The 3dσ level of FO¹⁶⁺ at R = 1.2 bohr

An electron in ℝ³ has H = −½Δ − 9/r_A − 8/r_B in atomic units, with A and B fixed 1.2 apart. In ξ = (r_A+r_B)/1.2 and η = (r_B−r_A)/1.2, 3dσ has axial angular momentum m = 0, no node in ξ and 2 nodes in η. We enclose the 3dσ eigenvalue E.

Bounds are rounded outwards (lower ones down, upper ones up). Gaps and percentages come from the printed numbers, unless stated otherwise.

At R = 0 the level is the 3d state of charge 17, at −289/18. 1sσ, 2pσ and 3dσ never cross, so at large R they end at −81/2 (n = 1 on A), −32 (n = 1 on B) and −81/8 (n = 2 on A), 3dσ with parabolic numbers n₁ = 0, n₂ = 1.

With E = −(25/18)p², 2r_Ar_B(H−E) splits into
X = −∂(ξ²−1)∂ + p²(ξ²−1) − 20.4ξ on ξ > 1 and Y = −∂(1−η²)∂ + p²(1−η²) − 1.2η on |η| < 1.
Let α be X's lowest eigenvalue, and β Y's third. Both grow with p, and they cancel at the p of 3dσ. So any p and λ with α ≥ λ ≥ −β prove E ≥ −(25/18)p², and the reverse inequalities prove the reverse.

For a lower bound take p = 3.77 and λ = −14.8, and put ν = 20.4/2p = 1020/377 and x = 7.54(ξ−1). Expand in Laguerre functions, f = e^(−x/2) Σ cₖLₖ(x). X is the diagonal 15.08(k+1/2) − ν(ν−1) − 20.4, plus D†D with D = x d/dx + x/2 − 643/377. D†D is a sum of squares that link neighbouring k. Dropping the squares that reach k ≥ 2 can only lower X + 14.8. It leaves a diagonal tail ≥ 27.4 and this form, exact in the proof and rounded here:
−2.675c₀² + 12.41c₁² + (1.706c₀ + c₁)².
Gaussian elimination, here and below on the exact form, gives the pivots 0.234 (c₀), 0.997 (c₁). Each negative one counts an eigenvalue under λ, and with no negative pivot, α ≥ −14.8.

On series Σ (2l+1)uₗPₗ(η) of Legendre polynomials, Y − 14.8 has the form Σ [(2l+1)(l²+l−16)uₗ² + 1.2(l+1)(uₗ−uₗ₊₁)² + 14.2129(l+1)(l+2)(uₗ−uₗ₊₂)²/(2l+3)]. Dropping the squares that reach l ≥ 8 leaves a tail ≥ 56 and this symmetric 8×8 band matrix:
l | diagonal | to l+1 | to l+2 | pivot
0 | −5.325 | −1.2 | −9.475 | −5.32
1 | −21.34 | −2.4 | −17.06 | −21.1
2 | −10.16 | −3.6 | −24.36 | 6.70
3 | 29.04 | −4.8 | −31.58 | 41.1
4 | 109.9 | −6 | −38.76 | 14.3
5 | 244.7 | −7.2 | −45.92 | 195
6 | 392.4 | −8.4 | – | 269
7 | 654.3 | – | – | 642
With 2 negative pivots, β ≥ 14.8 and E ≥ −(25/18)(3.77)² ≥ −19.75.

For an upper bound keep every square, but set the coefficients with k ≥ 2 or l ≥ 8 to zero, which can only raise α and β. At p = 3.75, λ = −14.8 and ν = 68/25, X + 14.8 gives
−2.778c₀² + 12.22c₁² + (1.72c₀ + c₁)² + (0.72c₁)²,
which is about −0.41 at (c₀, c₁) = (6, −1), so α < −14.8. Y − 14.8 gives Σ [(2l+1)(l²+l−16)uₗ² + 1.2(l+1)(uₗ−uₗ₊₁)² + 14.0625(l+1)(l+2)(uₗ−uₗ₊₂)²/(2l+3)]:
l | diagonal | to l+1 | to l+2 | pivot
0 | −5.425 | −1.2 | −9.375 | −5.43
1 | −21.53 | −2.4 | −16.88 | −21.3
2 | −10.52 | −3.6 | −24.11 | 5.69
3 | 28.53 | −4.8 | −31.25 | 40.0
4 | 109.3 | −6 | −38.35 | −1.91
5 | 243.9 | −7.2 | −45.43 | 447
6 | 444.5 | −8.4 | – | 837
7 | 723.0 | – | – | 717
With 3 negative pivots, β < 14.8 and E < −19.53.

Keeping N Laguerre and L Legendre terms, and tuning p, gives these bounds on E. The spreads are the distances between the two bounds on α, and on β, at the true p.
N | L | α spread | β spread | lower | upper | gap/(−E) | time
0 | 0 | – | – | −88.5 | none | – | 6 ms
2 | 4 | 0.008 | 3 | −22.1 | −18.7 | 17% | 8 ms
2 | 6 | 0.008 | 0.3 | −20.06 | −19.60 | 2.3% | 8 ms
2 | 8 | 0.008 | 0.003 | −19.644 | −19.629 | 0.076% | 7 ms
3 | 10 | 3×10⁻⁶ | 9×10⁻⁶ | −19.631104 | −19.631089 | 7.6×10⁻⁵% | 7 ms
4 | 12 | 1×10⁻⁸ | 1×10⁻⁸ | −19.631090313 | −19.631090282 | 1.6×10⁻⁷% | 8 ms
The first row, with no squares, solves 2p + 10.2/p − 104.04/p² = 15.6. With long cuts but one whole group of squares omitted, the bound is −75.6 without p²(1−η²) (285% too low), −22.5 without D†D (15% too low) and −21.1 without 1.2(1−η) (7.5% too low).

Uncertified, the eigenfunctions of X and Y for 3dσ have ⟨ξ⟩ = 1.170, ⟨ξ²⟩ = 1.397, ⟨η⟩ = 0.112 and ⟨η²⟩ = 0.285. So ⟨1/r_A⟩ = (5/3)(1.170 + 0.112)/(1.397 − 0.285) = 1.92, ⟨1/r_B⟩ = (5/3)(1.170 − 0.112)/(1.397 − 0.285) = 1.59. Their unrounded values give ⟨−½Δ⟩ = 10.4 and, by the virial theorem, dE/dR = 7.7.

Going through the united atom's n = 3 shell, cuts that reach a gap of 0.01% before rounding give:
level | ξ, η nodes | p | N | L | E
3sσ | 2, 0 | 2.4 | 5 | 6 | [−8.3220, −8.3214]
3pσ | 1, 1 | 3.2 | 4 | 7 | [−13.794, −13.792]
3pπ | 1, 0 | 2.6 | 4 | 6 | [−9.3494, −9.3491]
3dσ | 0, 2 | 3.8 | 3 | 9 | [−19.632, −19.631]
3dπ | 0, 1 | 3.3 | 3 | 6 | [−14.904, −14.902]
3dδ | 0, 0 | 2.8 | 3 | 5 | [−10.602, −10.601]
This proves 3dσ < 3dπ < 3pσ < 3dδ < 3pπ < 3sσ.